Hydrogen in a hard sphere with a field gradient

In atomic units and without spin, H = ½p² − 1/r + 5(2z² − x² − y²) in the continuum ball r < 1, with ψ = 0 at its wall. Enclose E, the lowest level with L_z = 0 and even parity in z. Levels are counted within that sector.

Bounds are rounded outwards (lower ones and floors down, upper ones up). Gaps come from the printed numbers.

Split off U = 5(2z² − x² − y²), which is at least −5 in the ball. The rest separates, and local energies bound its first levels:
level | orbital | at least | with U = −5
1 | 1s | 2.37 | −2.63
2 | 3d | 14.96 | 9.96
3 | 2s | 16.57 | 11.57
4 | 5g | 32.03 | 27.03

Try f = (1 − r)Y(0, 0), where Y(ℓ, m) are normalized spherical harmonics with Condon–Shortley signs.
  (2z² − x² − y²)Y(0, 0) = r²[(2√5/5)Y(2, 0)], and ⟨r²⟩ = 2/7.
With ⟨½p²⟩ = 5 and ⟨1/r⟩ = 5/2, E ≤ 5 − 2.5 ≤ 2.50, and the variance is 6.131. Temple's bound E ≥ ⟨H⟩ − variance/(ρ − ⟨H⟩) needs a floor ρ under level 2 but above ⟨H⟩, and 9.96 is one.

To raise it, replace U by sU − 5(1 − s), so that every level rises with s. A floor ρ for one level then stays valid at larger s. There, each negative root of (H − ρ)v = μ(H − ρ)²v in a basis gives a floor ρ + 1/μ for one of the levels below (Lehmann). With 56 polynomials, and each s chosen beforehand from their Ritz values:
s | floor used | new floors, from level 1 | seconds, given the matrices
1 | 27.03 for level 4 | 2.23, 14.90, 17.74 | 0.003
With ρ = 14.90 as the floor for level 2, the single function f gives E ≥ 2.500 − 6.131/12.4 ≥ 2.00. Four orthogonal functions, each normalized, do better:
function | row of H | row of H² | coefficient
(1 − r)Y(0, 0) | 2.5000, 1.3229, 1.5430, 0 | 12.3810, 42.2060, 34.6481, 15.3301 | 50
(1 − r)(r − 1/2)Y(0, 0) | 1.3229, 17.5000, 1.6330, 1.1282 | 42.2060, 451.9394, 72.3713, 99.8187 | −5
r²(1 − r)Y(2, 0) | 1.5430, 1.6330, 17.9545, 7.4020 | 34.6481, 72.3713, 474.1874, 869.5806 | −4
r²(1 − r)(r − 7/10)Y(2, 0) | 0, 1.1282, 7.4020, 47.6465 | 15.3301, 99.8187, 869.5806, 4002.1687 | 1
That mixture has ⟨H⟩ ≈ 5738.5905/2542 ≈ 2.2575, ⟨H²⟩ ≈ 15350.9423/2542 ≈ 6.0389 and variance 0.943, so 2.182 ≤ E ≤ 2.258.

Lehmann's lower bound is Temple's for the best mixture. Here it and Ritz's upper bound use polynomials in r, x, y and z that vanish at the wall, and Δ ≈ 12.7 is the distance to level 2.
degree | functions | Lehmann from 9.96 | Lehmann from 14.90 | Ritz | gap/Δ | seconds, given the matrices
1 | 1 | 1.67 | 2.00 | 2.51 | 0.040 | 0.003
2 | 2 | 2.03 | 2.17 | 2.39 | 0.017 | 0.003
3 | 4 | 2.167 | 2.222 | 2.251 | 0.0023 | 0.003
4 | 6 | 2.2288 | 2.2341 | 2.2363 | 1.7e-4 | 0.003
5 | 9 | 2.2326 | 2.23454 | 2.23498 | 3.5e-5 | 0.003
7 | 16 | 2.234746 | 2.2347590 | 2.2347664 | 5.8e-7 | 0.004

The best function has ⟨2z² − x² − y²⟩ ≈ −0.0537 (f has 0), and its largest weights are 0.9899 on Y(0, 0), 0.0100 on Y(2, 0) and 3.4e-5 on Y(4, 0) (uncertified).

Scaling the applied field:
factor | steps in s | level 2's floor before | after | lower | upper
0.1 | 0 | 14.46 | 14.46 | 2.3724 | 2.3725
0.3 | 1 | 13.46 | 14.79 | 2.3607 | 2.3608
0.7 | 1 | 11.46 | 15.11 | 2.3041 | 2.3042
1 | 1 | 9.96 | 14.90 | 2.2347 | 2.2348
1.3 | 1 | 8.46 | 14.65 | 2.1435 | 2.1436